A Jastrow factor for the transverse-field Ising model on a graph of five sites and five bonds

Each site has a spin ½ with Pauli matrices X, Y, Z, and a string is a product of these. Enclose the lowest eigenvalue E₀ of
  (a) H = −3Z₁Z₂ − 3Z₁Z₃ − 3Z₂Z₄ − 3Z₃Z₄ − 3Z₄Z₅ − 5X₁ − 5X₂ − 5X₃ − 5X₄ − 5X₅
  (b) H = −Z₁Z₂ − Z₁Z₃ − 2Z₂Z₄ − 2Z₃Z₄ − 2Z₄Z₅ − 4X₁ − 4X₂ − 4X₃ − 4X₄ − 4X₅

Bounds are rounded outwards (lower ones down, upper ones up). Percentages come from the rounded numbers as printed.

(a) Call a bond broken if its ZZ term is positive, and let ψ be the product of a factor x for each broken bond. No off-diagonal element of H is positive, so the least value of Hψ/ψ is a lower bound (Barta). Flipping a spin multiplies ψ by x for each of its bonds that breaks, and by 1/x for each that heals. Divide the size of each ZZ coupling into shares for its first and second site. Then Hψ/ψ is a sum over sites of a field term, the coefficient of X times those factors, and a bond term, the shares of the broken bonds minus those of the others. Each site can be minimized separately. Take
bond | x | shares of its two sites
1–2 | 3/4 | 3/2, 3/2
1–3 | 3/4 | 3/2, 3/2
2–4 | 4/5 | 5/4, 7/4
3–4 | 4/5 | 5/4, 7/4
4–5 | 2/3 | 5/4, 7/4
Each line names a site's bonds, and gives its field term plus its bond term for every pattern, in binary order with 1 for broken (00, 01, 10, 11 for two bonds):
  site 1 (1–2, 1–3), x = (3/4, 3/4), shares (3/2, 3/2): −45/16 − 3, −5, −5, −80/9 + 3; least −53/9
  sites 2 (1–2, 2–4) and 3 (1–3, 3–4), x = (3/4, 4/5), shares (3/2, 5/4): −3 − 11/4, −75/16 − 1/4, −16/3 + 1/4, −25/3 + 11/4; least −23/4
  site 4 (2–4, 3–4, 4–5), x = (4/5, 4/5, 2/3), shares (7/4, 7/4, 5/4): −32/15 − 19/4, −24/5 − 9/4, −10/3 − 5/4, −15/2 + 5/4, −10/3 − 5/4, −15/2 + 5/4, −125/24 + 9/4, −375/32 + 19/4; least −141/20
  site 5 (4–5), x = (2/3), shares (7/4): −10/3 − 7/4, −15/2 + 7/4; least −23/4
So E₀ ≥ −53/9 − 23/4 − 23/4 − 141/20 − 23/4 = −2717/90 ≥ −30.1889.

For an upper bound, start from the state with X₁ = X₂ = X₃ = X₄ = X₅ = 1. With c = cos θ and s = sin θ, U = exp(iθG/2) has U†PU = cP + i·sPG if P anticommutes with G. Apply U in turn for
  G = Z₄Y₅, c₁ = 24/25, s₁ = 7/25
  G = Y₃Z₄, c₂ = 24/25, s₂ = 7/25
  G = Y₂Z₄, c₃ = 24/25, s₃ = 7/25
  G = Y₁Z₃, c₄ = 24/25, s₄ = 7/25
Only products of the fixed strings have nonzero means in the starting state, so ⟨Z₁Z₂⟩ = s₂s₃s₄ = 343/15625, ⟨Z₁Z₃⟩ = s₄ = 7/25, ⟨Z₂Z₄⟩ = s₃ = 7/25, ⟨Z₃Z₄⟩ = s₂ = 7/25, ⟨Z₄Z₅⟩ = s₁ = 7/25, ⟨X₁⟩ = c₄ = 24/25, ⟨X₂⟩ = c₃ = 24/25, ⟨X₃⟩ = c₂c₄ = 576/625, ⟨X₄⟩ = c₁c₂c₃ = 13824/15625, ⟨X₅⟩ = c₁ = 24/25. This gives ⟨H⟩ = −3·(343/15625) − 3·(7/25) − 3·(7/25) − 3·(7/25) − 3·(7/25) − 5·(24/25) − 5·(24/25) − 5·(576/625) − 5·(13824/15625) − 5·(24/25) ≤ −26.8575.

Hence −30.1889 ≤ E₀ ≤ −26.8575, a gap of 12% of the trial energy's depth below the spectrum's mean (at 0). Numerically (uncertified) E₀ ≈ −27.5072, so the lower bound has 80% of the slack.

(b) Take
bond | x | shares of its two sites
1–2 | 7/8 | 1/2, 1/2
1–3 | 7/8 | 1/2, 1/2
2–4 | 4/5 | 1, 1
3–4 | 4/5 | 1, 1
4–5 | 3/4 | 1, 1
The site terms are
  site 1 (1–2, 1–3), x = (7/8, 7/8), shares (1/2, 1/2): −49/16 − 1, −4, −4, −256/49 + 1; least −207/49
  sites 2 (1–2, 2–4) and 3 (1–3, 3–4), x = (7/8, 4/5), shares (1/2, 1): −14/5 − 3/2, −35/8 + 1/2, −128/35 − 1/2, −40/7 + 3/2; least −43/10
  site 4 (2–4, 3–4, 4–5), x = (4/5, 4/5, 3/4), shares (1, 1, 1): −48/25 − 3, −256/75 − 1, −3 − 1, −16/3 + 1, −3 − 1, −16/3 + 1, −75/16 + 1, −25/3 + 3; least −16/3
  site 5 (4–5), x = (3/4), shares (1): −3 − 1, −16/3 + 1; least −13/3
So E₀ ≥ −207/49 − 43/10 − 43/10 − 16/3 − 13/3 ≥ −22.4912.

For an upper bound, start from the state with X₁ = X₂ = X₃ = X₄ = X₅ = 1. Apply U in turn for
  G = Z₄Y₅, c₁ = 24/25, s₁ = 7/25
  G = Y₃Z₄, c₂ = 24/25, s₂ = 7/25
  G = Y₂Z₄, c₃ = 24/25, s₃ = 7/25
Then ⟨Z₁Z₂⟩ = ⟨Z₁Z₃⟩ = 0, ⟨Z₂Z₄⟩ = s₃ = 7/25, ⟨Z₃Z₄⟩ = s₂ = 7/25, ⟨Z₄Z₅⟩ = s₁ = 7/25, ⟨X₁⟩ = 1, ⟨X₂⟩ = c₃ = 24/25, ⟨X₃⟩ = c₂ = 24/25, ⟨X₄⟩ = c₁c₂c₃ = 13824/15625, ⟨X₅⟩ = c₁ = 24/25. This gives ⟨H⟩ = −2·(7/25) − 2·(7/25) − 2·(7/25) − 4 − 4·(24/25) − 4·(24/25) − 4·(13824/15625) − 4·(24/25) ≤ −20.7389.

Hence −22.4912 ≤ E₀ ≤ −20.7389, a gap of 8.4% of the trial energy's depth below the spectrum's mean (at 0). Numerically E₀ ≈ −20.9091, so the lower bound has 90% of the slack.